The order of the low levels of BLiH⁷⁺ (isosceles triangle with apex angle 120°, R = 0.8 bohr)

Two electrons move in the continuum around fixed nuclei: B and H are each a distance R from Li, at an angle of 120°, where R = 0.8. In atomic units Ĥ = h₁ + h₂ + 1/r₁₂, with h = −∇²/2 − 5/r_B − 3/r_Li − 1/r_H. Energies omit the nuclear repulsion, 3/0.8 + 15/0.8 + 5/1.386 ≈ 26.108. The point group is Cs, with B at (0.41, 0, 0), Li at (−0.38, −0.15, 0) and H at (−0.90, 0.45, 0). Levels are numbered 1¹A′, 2¹A′, … in each sector. How much of their order can be proved?

Bounds are rounded outwards (lower ones down, upper ones up). Gaps come from the printed numbers.

The states of h below −3.36 are counted by the eigenvalues above 1 of its Birman–Schwinger kernel. Expanding that in 1518 Sturmians, with a bound on the rest, shows that eigenvalue number 14 is at most 0.956, so there are only 13: 9×a′ + 4×a″. Gaussian orbitals |i⟩ approximate those, and 5×a′ + 2×a″ more allow for correlation. Bounds on their residuals prove h ≥ Σ eᵢ|i⟩⟨i| − 3.36(1 − P), where P projects on all 20. These are the main ones used below, with their radius about the centre of charge, their mean inverse distance from each kind of centre (which shows where they sit) and their e:

orbital | √⟨r²⟩ | ⟨1/r_B⟩ | ⟨1/r_Li⟩ | ⟨1/r_H⟩ | e
1a′ | 0.506 | 4.85 | 1.39 | 0.75 | −17.125
2a′ | 0.620 | 1.61 | 3.25 | 1.23 | −11.135
3a′ | 0.894 | 1.35 | 1.25 | 1.02 | −7.108
1a″ | 0.889 | 1.41 | 1.21 | 0.79 | −6.965
4a′ | 1.2 | 1.31 | 0.92 | 0.72 | −5.954
5a′ | 1.2 | 1.19 | 1.16 | 1.39 | −5.308

Without repulsion a configuration has its bare energy, the sum of its e. A state with an electron outside P is only known to lie above −17.125 − 3.36 = −20.485, a ceiling on every bound from these orbitals. Bazley's projection restores part of the repulsion: by Cauchy–Schwarz, 1/r₁₂ is at least the operator that is (Q r₁₂ Q)⁻¹ on a set Q of configurations and 0 elsewhere, so that replacement lowers every level. Here Q holds all 400 products, and the true Ĥ in the same space gives upper bounds (17 s). Each gap is relative to the level's distance below the one-electron ion at −17.124.

level | leading configuration (uncertified) | its bare energy | lower | upper | gap
1¹A′ | (1a′)² 98% | −17.125 − 17.125 = −34.250 | −31.678 | −31.398 | 2.0%
1³A′ | 1a′ 2a′ over 99% | −17.125 − 11.135 = −28.260 | −27.053 | −27.029 | 0.24%
2¹A′ | 1a′ 2a′ 97% | −17.125 − 11.135 = −28.260 | −26.728 | −26.597 | 1.4%
2³A′ | 1a′ 3a′ 98% | −17.125 − 7.108 = −24.233 | −23.090 | −23.058 | 0.54%
3¹A′ | 1a′ 3a′ 96% | −17.125 − 7.108 = −24.233 | −22.982 | −22.912 | 1.2%
1³A″ | 1a′ 1a″ 98% | −17.125 − 6.965 = −24.090 | −22.907 | −22.872 | 0.61%
1¹A″ | 1a′ 1a″ 97% | −17.125 − 6.965 = −24.090 | −22.783 | −22.704 | 1.4%
3³A′ | 1a′ 4a′ 97% | −17.125 − 5.954 = −23.079 | −22.079 | −22.037 | 0.85%
4¹A′ | 1a′ 4a′ 93% | −17.125 − 5.954 = −23.079 | −21.977 | −21.884 | 2.0%
4³A′ | 1a′ 5a′ 96% | −17.125 − 5.308 = −22.433 | −21.550 | −21.497 | 1.2%
5¹A′ | 1a′ 5a′ 93% | −17.125 − 5.308 = −22.433 | −21.452 | −21.316 | 3.2%

The same calculation puts every other level at −21.028 or above, so exactly 6·1 + 5·3 = 21 states lie lower, counting each level's spin and spatial degeneracy. The proved order is 1¹A′ < 1³A′ < 2¹A′ < 2³A′ < 3¹A′ < 1³A″ < 1¹A″ < 3³A′ < 4¹A′ < 4³A′ < 5¹A′.

Separate Temple–Lehmann bounds with correlated Gaussians narrow 1¹A′ to [−31.4130686, −31.4130178], 1³A′ to [−27.030821, −27.030618], 2¹A′ to [−26.60787, −26.60709] and 1³A″ to [−22.87801, −22.87683].

Where one configuration makes up at least half of both a triplet and a singlet of the same symmetry, the best of these enclosures test Hund's rule. The means are those of the pure configuration in each spin:

configuration | levels | ⟨r₁₂⟩ | ⟨1/r₁₂⟩ | singlet − triplet | lower level
1a′ 2a′ | 1³A′, 2¹A′ | 0.907, 0.805 | 1.25, 1.68 | [0.422748, 0.423731] | triplet
1a′ 3a′ | 2³A′, 3¹A′ | 0.971, 0.908 | 1.22, 1.43 | [0.076, 0.178] | triplet
1a′ 1a″ | 1³A″, 1¹A″ | 0.940, 0.872 | 1.26, 1.49 | [0.09383, 0.17401] | triplet
1a′ 4a′ | 3³A′, 4¹A′ | 1.12, 1.09 | 1.07, 1.28 | [0.060, 0.195] | triplet
1a′ 5a′ | 4³A′, 5¹A′ | 1.30, 1.28 | 0.958, 1.14 | [0.045, 0.234] | triplet